Power iteration with two-sided bounds for hard-core bosons on two tetrahedra that share an edge

The bonds ⟨ij⟩ are 1–2, 1–3, 1–4, 2–3, 2–4, 3–4, 3–5, 3–6, 4–5, 4–6, 5–6. N bosons, at most one to a site, have H = Σ [V nᵢnⱼ − t(bᵢ†bⱼ + bⱼ†bᵢ)]. Enclose the lowest eigenvalue E₀ for
  (a) N = 4; t = 3 on 1–2, 5–6 and 2 elsewhere; V = 8 on 3–4, 1 on 1–2, 5–6 and −2 elsewhere
  (b) N = 4; t = 1; V = −2
  (c) N = 4; t = 3; V = −2
  (d) N = 4; t = 2 on 1–2, 5–6 and 1 elsewhere; V = −1 on 3–4 and −4 elsewhere

Bounds are rounded outwards (lower ones down, upper ones up). Percentages come from the rounded numbers as printed.

(a) No off-diagonal element is positive, so by Perron–Frobenius some ground state is nonnegative and has every symmetry. Up to the site permutations (1 5 2 6), (1 2) and (3 4), the amplitudes (with their weights) are ψ₁ on 111100 (2), ψ₂ on 111010 (8), ψ₃ on 110011 (1), ψ₄ on 101110 (4). The weight w counts the configurations that share an amplitude. H is symmetric for the squared norm Σ wψ², and ⟨H⟩ = Σ wψ(Hψ)/Σ wψ². On the amplitudes, H acts as
  (Hψ)₁ = ψ₁ − 8ψ₂
  (Hψ)₂ = −2ψ₁ − 10ψ₂ − 2ψ₃ − 4ψ₄
  (Hψ)₃ = −16ψ₂ + 2ψ₃
  (Hψ)₄ = −8ψ₂ − 6ψ₄

For any positive ψ, E₀ lies between the least and the greatest ratio Hψ/ψ (Collatz–Wielandt), taken entry by entry. A well-chosen constant minus H amplifies the ground state. Apply 3 − H repeatedly, removing common factors. Each row gives valid bounds, rounded outwards, with the first entry that sets each, and the best are kept:
ψ | Hψ | least ratio | greatest ratio
(1, 1, 1, 1) | (−7, −18, −14, −14) | −18.0000 (ψ₂) | −7.0000 (ψ₁)
(10, 21, 17, 17) | (−158, −332, −302, −270) | −17.7648 (ψ₃) | −15.8000 (ψ₁)
(188, 395, 353, 321) | (−2972, −6316, −5614, −5086) | −15.9899 (ψ₂) | −15.8085 (ψ₁)
The last ψ has ⟨H⟩ = −29588198/1855661 ≤ −15.9448.

Hence −15.9899 ≤ E₀ ≤ −15.9448, a gap of 0.41% of the trial energy's depth below the best unsymmetrized configuration (at −5). Numerically (uncertified) E₀ ≈ −15.9451, so the lower bound has over 99% of the slack.

(b) Now
  (Hψ)₁ = −12ψ₁ − 4ψ₂
  (Hψ)₂ = −ψ₁ − 10ψ₂ − ψ₃ − 2ψ₄
  (Hψ)₃ = −8ψ₂ − 4ψ₃
  (Hψ)₄ = −4ψ₂ − 12ψ₄

Apply −6 − H repeatedly:
ψ | Hψ | least ratio | greatest ratio
(1, 1, 1, 1) | (−16, −14, −12, −16) | −16.0000 (ψ₁) | −12.0000 (ψ₃)
(5, 4, 3, 5) | (−76, −58, −44, −76) | −15.2000 (ψ₁) | −14.5000 (ψ₂)
(23, 17, 13, 23) | (−344, −252, −188, −344) | −14.9566 (ψ₁) | −14.4615 (ψ₃)
(103, 75, 55, 103) | (−1536, −1114, −820, −1536) | −14.9127 (ψ₁) | −14.8533 (ψ₂)
(459, 332, 245, 459) | (−6836, −4942, −3636, −6836) | −14.8933 (ψ₁) | −14.8408 (ψ₃)
The last ψ has ⟨H⟩ = −32843116/2205903 ≤ −14.8887.

Hence −14.8933 ≤ E₀ ≤ −14.8887, a gap of 0.16% of the trial energy's depth below the best unsymmetrized configuration (at −12). Numerically E₀ ≈ −14.88875, so the lower bound has 99% of the slack.

(c) Now
  (Hψ)₁ = −12ψ₁ − 12ψ₂
  (Hψ)₂ = −3ψ₁ − 14ψ₂ − 3ψ₃ − 6ψ₄
  (Hψ)₃ = −24ψ₂ − 4ψ₃
  (Hψ)₄ = −12ψ₂ − 16ψ₄

Apply −7 − H repeatedly:
ψ | Hψ | least ratio | greatest ratio
(1, 1, 1, 1) | (−24, −26, −28, −28) | −28.0000 (ψ₃) | −24.0000 (ψ₁)
(17, 19, 21, 21) | (−432, −506, −540, −564) | −26.8572 (ψ₄) | −25.4117 (ψ₁)
(313, 373, 393, 417) | (−8232, −9842, −10524, −11148) | −26.7787 (ψ₃) | −26.3003 (ψ₁)
The last ψ has ⟨H⟩ = −57252556/2158975 ≤ −26.5183.

Hence −26.7787 ≤ E₀ ≤ −26.5183, a gap of 1.8% of the trial energy's depth below the best unsymmetrized configuration (at −12). Numerically E₀ ≈ −26.5203, so the lower bound has over 99% of the slack.

(d) Now
  (Hψ)₁ = −21ψ₁ − 4ψ₂
  (Hψ)₂ = −ψ₁ − 19ψ₂ − ψ₃ − 2ψ₄
  (Hψ)₃ = −8ψ₂ − 8ψ₃
  (Hψ)₄ = −4ψ₂ − 21ψ₄

Apply −11 − H repeatedly:
ψ | Hψ | least ratio | greatest ratio
(1, 1, 1, 1) | (−25, −23, −16, −25) | −25.0000 (ψ₁) | −16.0000 (ψ₃)
(14, 12, 5, 14) | (−342, −275, −136, −342) | −27.2000 (ψ₃) | −22.9166 (ψ₂)
(188, 143, 81, 188) | (−4520, −3362, −1792, −4520) | −24.0426 (ψ₁) | −22.1234 (ψ₃)
The last ψ has ⟨H⟩ = (−1699520 − 3846128 − 145152 − 3399040)/(70688 + 163592 + 6561 + 141376) ≤ −23.7818.

Hence −24.0426 ≤ E₀ ≤ −23.7818, a gap of 9.4% of the trial energy's depth below the best unsymmetrized configuration (at −21). Numerically E₀ ≈ −23.7969, so the lower bound has 94% of the slack.